From density inequalities to an energy bound: Ba²⁷⁺

Ba²⁷⁺ (copper-like barium) has 29 electrons and a fixed nucleus, with H = Σᵢ(−½∇ᵢ² − 56/rᵢ) + W (continuum, nonrelativistic, atomic units), where W sums 1/rᵢⱼ over 406 pairs. A state with density ρ has kinetic energy T ≥ K∫ρ^(5/3) with K = 2.235 (Lieb–Thirring, with Frank, Hundertmark, Jex and Nam's constant), and ⟨W⟩ ≥ D(ρ) − C∫ρ^(4/3) with C = 1.68 (Lieb–Oxford), where D is the Hartree energy. Use them to bound Ba²⁷⁺'s lowest energy E.

Bounds are rounded outwards (lower ones down, upper ones up). Gaps and percentages come from the printed numbers.

The Hartree–Fock determinant [Ar] 3d¹⁰ 4s ²S gives E ≤ −7525. It has T = 7525 against K∫ρ^(5/3) = 5553, and a repulsion 160 below its Hartree energy against the allowance C∫ρ^(4/3) = 345 (ρ spherically averaged). So Lieb–Thirring gives away 1972, or 26% of T, and Lieb–Oxford 185.

Without W, Lieb–Thirring gives E ≥ −1.471 × 56² × 29^(1/3) ≥ −14173, where the exact shells give −56²(2/2 + 8/8 + 18/18 + 1/32) ≥ −9506. To keep W, use D(ρ) ≥ ∫Vρ − D(σ), which drops D(ρ − σ) ≥ 0. Here σ is a sum of Gaussians of charges q and radii a, with the potential V = Σq erf(r/a)/r. Then E ≥ 29μ − D(σ) + ∫min[Kρ^(5/3) − Cρ^(4/3) − (56/r − V + μ)ρ], minimized over ρ at each point. With (q, a) = (0.38, 0.005), (2.3, 0.024), (7.9, 0.074), (18.4, 0.2) and μ = −55, E ≥ −11863. That is still 2357 below the bare shells.

Instead, apply Lieb–Thirring only to a share ε of T, just to tame the concave term, and keep the rest exact. As f(ρ) = εKρ^(5/3) − Cρ^(4/3) ≥ −C²ρ/(4εK), that costs about εT + 29C²/(4εK) = 7525ε + 9.16/ε, which suggests ε ≈ 0.035. The full bound is best at ε = 0.034, which leaves 29 electrons in h = −0.483∇² − 56/r + V − C²/(0.136K), a shift of about 9.29. Then (q, a) = (1.3, 0.016), (6, 0.067), (17, 0.21), (4.5, 0.34) gives D(σ) ≤ 1920.91 (the unrounded sum of self-energies near 42.1, 214, 549, 23.8 and cross terms near 128, 118, 19.4, 522, 87.9, 216) and, per electron, the lower bounds 1s² −1377.50, 2s² −244.24, 2p⁶ −232.37, 3s² −81.27, 3p⁶ −76.32, 3d¹⁰ −67.30, 4s −43.42, so E ≥ −5974.58 − 1920.91 ≥ −7896.

A better line under f is a tangent to its convex envelope g, taken at the local value of σ: f(ρ) ≥ g(σ) + g′(σ)(ρ − σ). For ε = 0.046, g = f above ρ = (C/(2εK))³ = 545, where the determinant has about 8.0 electrons. Now h = −0.477∇² − 56/r + V + g′(σ), with (q, a) = (0.18, 0.0082), (1.3, 0.019), (6.5, 0.072), (20.6, 0.23). The tables give its terms at a few radii (adding V's parts as rounded), and then its filled levels beside the unscreened ones.

r | σ | V | g′(σ)
0.02 | 14600 | 9 + 56 + 99 + 101 = 265 | 47.6
0.05 | 2250 | 4 + 26 + 88 + 99 = 217 | 0.0697
0.1 | 706 | 2 + 13 + 62 + 95 = 172 | −6.36
0.2 | 144 | 0.9 + 6.5 + 32.5 + 80.5 = 120.4 | −6.86
0.5 | 2.69 | 0.4 + 2.6 + 13.0 + 41.1 = 57.1 | −6.86
1 | under 0.001 | 0.2 + 1.3 + 6.5 + 20.6 = 28.6 | −6.86

subshell | electrons | −56²/(1.908n²) | determinant's orbital energy | level ≥
1s | 2 | −1644 | −1355 | −1334.91
2s | 2 | −411 | −239 | −239.27
2p | 6 | −411 | −227 | −229.30
3s | 2 | −183 | −75.5 | −78.59
3p | 6 | −183 | −70.3 | −74.06
3d | 10 | −183 | −61.1 | −65.44
4s | 1 | −103 | −34.7 | −41.31

With D(σ) ≤ 1942.29 (the unrounded sum of self-energies near 1.58, 35.5, 234, 736 and cross terms near 12.8, 18.2, 18.2, 128, 131, 627) and ∫[σg′(σ) − g(σ)] ≤ 79.40, E ≥ −5821.41 − 1942.29 − 79.40 ≥ −7844. Other shares, with σ refitted, give:

ε | constant shift: E ≥ | tangent: E ≥ | gain
0.01 | −8357 | −8357 | none
0.02 | −7975 | −7968 | 7
0.09 | −8197 | −7906 | 291
0.2 | −9255 | −8147 | 1108

Evaluating each step in the determinant splits the gap (uncertified):

step | constant, ε = 0.034 | tangent, ε = 0.046
Lieb–Oxford | 185.0 | 185.0
Lieb–Thirring on εT | 67.0 | 90.7
replacing f by a line | 113.5 | 38.6
D(ρ − σ) | 0.2 | 0.5
the rest (orbital relaxation, mesh and rounding) | 5.3 | 4.2

The pointwise, constant and tangent bounds miss the determinant by 58%, 4.9% and 4.2% of its energy. In the last, Lieb–Oxford causes 58% of the gap. The bound −7844 closes 84% of the bare shells' gap. Onsager's smearing, which needs no share of T, gives the best bound, E ≥ −7673. The pointwise, constant and tangent bounds took 0.5, 1 and 4 seconds, but the constant one started from the σ of Onsager's bound, which took 3.